The ground-state spin of Mn₁₂Cr₃ as a gyroelongated triangular cupola

Sites 1…7, 9, 11, 13, 14, 15 are Mn²⁺ (s = 5/2); sites 8, 10, 12 are Cr³⁺ (s = 3/2). H = Σ J Sᵢ·Sⱼ over 33 bonds (model values, cm⁻¹):
J = 4 on the path 1–2–…–12, 1–6, 1–7, 1–8, 1–13, 2–8, 2–9, 2–13, 3–9, 3–10, 3–14, 4–10, 4–11, 4–14, 5–11, 5–12, 5–15, 6–12, 6–15, 7–12, 13–14, 13–15, 14–15
Without diagonalizing, which total spin from 1/2 to 69/2 has the least energy E(S)? M is the total Sᶻ.

Bounds, including those in the coupled state's steps, are rounded outwards (lower ones down, upper ones up). Differences and the percentage come from the printed bounds.

Lieb–Mattis fails on the loop 1–2–8–1, with its 3 antiferromagnetic bonds. A best collinear state turns 3, 5, 6, 8, 10, 13 down and frustrates 10 bonds, for an energy −705 + 2×220 = −265 and |M| = 17/2. Others tie with it at |M| = 1/2, 3/2, 7/2, 11/2 and 13/2.

S(A) sums the spins on the sites A, and a ⊗ b → c gives the sizes of two spins and of their sum. In a coupled state Sᵢ acts as gᵢS(A) (projection theorem), with g = 1 at first. Joining A to B adds the energy K times the product S(A)·S(B), where K = Σ J gᵢgⱼ over the bonds between them:
  Align S(1,4,9,12,15) to 23/2: g = 3/23 for s = 3/2 and 5/23 for s = 5/2.
  Align S(2,5,7,10,14) to 23/2: g = 3/23 for s = 3/2 and 5/23 for s = 5/2.
  Align S(3,6,8,11,13) to 23/2: g = 3/23 for s = 3/2 and 5/23 for s = 5/2.
  S(1,4,9,12,15) with S(2,5,7,10,14), 23/2 ⊗ 23/2 → 11: product (132 − 143.75 − 143.75)/2 = −77.75, K = 7×4×(5/23)×(5/23) + 4×4×(3/23)×(5/23) = 940/529, energy < −138.156; g scales by 1/2 and 1/2.
  S(1,2,4,5,7,9,10,12,14,15) with S(3,6,8,11,13), 11 ⊗ 23/2 → 1/2: product (0.75 − 132 − 143.75)/2 = −137.5, K = 14×4×(5/46)×(5/23) + 4×4×(5/46)×(3/23) + 4×4×(3/46)×(5/23) = 940/529, energy < −244.328.
So min E ≤ −138.156 − 244.328 < −382.48, with S = 1/2. A matrix-product state certifies E(1/2) ≤ −413.1. Any sector with a lower bound above that is out.

Split H − 20M into solvable pieces, whose minima add up to a lower bound. M′ is a piece's own M:
  4 S₁·S₆ − 4M′ is least at 5/2 ⊗ 5/2 → 0: 4×(−8.75) − 4×0 = −35; likewise S₂·S₃ and S₄·S₅
  2 S(1,2,13)² − 6M′ is least at spin 1/2: 2×0.75 − 6×(1/2) = −1.5; likewise S(3,4,14)² and S(5,6,15)²
  2 S(1,7,8)² − 10M′ is least at spin 3/2: 2×3.75 − 10×(3/2) = −7.5; likewise S(2,8,9)², S(3,9,10)², S(4,10,11)², S(5,11,12)² and S(6,7,12)²
  2 S(13,14,15)² − 14M′ is least at spin 5/2: 2×8.75 − 14×(5/2) = −17.5
The pieces' fields total 10 + 6 + 4 = 20 on 1…6; 2×10 = 20 on 7…12; 14 + 6 = 20 on 13, 14, 15. Subtract the squares' s(s+1) terms, 465. The sum is −3×35 − 3×1.5 − 6×7.5 − 17.5 − 465 = −637, so at M = S, E(S) ≥ −637 + 20S. That reaches −413.1 at S ≈ 11.20, and excludes S ≥ 23/2.

A moment bound minimizes ⟨H⟩ requiring only ⟨O†O⟩ ≥ 0 for spin polynomials O of a given degree, and that S² acts as S(S+1) in the moments used. Optimality adds two facts about a sector's lowest state: ⟨[H, Sᵢ·Sⱼ×Sₖ]⟩ = 0, and ⟨[O, [H, O]]⟩ ≥ 0 for O = Σ c Sᵢ·Sⱼ. Certified bounds on E(S) (costs are for S = 1/2), with a dash where one wasn't run:
S | multiplets | degree 1 (22 moments, <0.1 s) ≥ | degree 2 (996, 2 s) ≥ | + optimality (996, 4 s) ≥ | trial ≤
1/2 | 2.1×10⁸ | −514.79 | −422.85 | −421.20 | −413.10
3/2 | 4.1×10⁸ | −513.37 | −422.06 | −420.36 | −410.66
5/2 | 5.8×10⁸ | −510.64 | −419.68 | −417.94 | −406.59
7/2 | 7.2×10⁸ | −506.38 | −415.52 | −413.77 | −401.62
9/2 | 8.0×10⁸ | −500.44 | −409.46 | – | –
11/2 | 8.4×10⁸ | −492.74 | −401.43 | – | –
13/2 | 8.4×10⁸ | −483.21 | −391.37 | – | –
15/2 | 8.0×10⁸ | −471.81 | −379.26 | – | –
17/2 | 7.3×10⁸ | −458.51 | −365.09 | – | –
19/2 | 6.4×10⁸ | −443.30 | −348.90 | – | –
21/2 | 5.5×10⁸ | −426.16 | −330.69 | – | –
The spins not listed are already excluded.

Degree 1 removes none; degree 2 removes S = 9/2 to 21/2; optimality removes none. E(1/2) is enclosed to 8.1 cm⁻¹ (2.0% of 413.1). The bounds don't decide among S = 1/2 to 7/2. The trial energy for S = 3/2 is 2.44 cm⁻¹ above that for 1/2, and E(3/2) is enclosed to 9.7.

Uncertified, symmetrized ⟨Sᵢ·Sⱼ⟩ at S = 1/2 in the last relaxation (trial state in brackets), for one bond of each symmetry class: −1.68 (−1.52) on 1–2, −5.28 (−5.16) on 1–6, −2.80 (−2.78) on 1–7, −2.25 (−2.46) on 1–8, −4.54 (−4.50) on 1–13, −2.63 (−2.34) on 7–8, −3.72 (−3.61) on 13–14.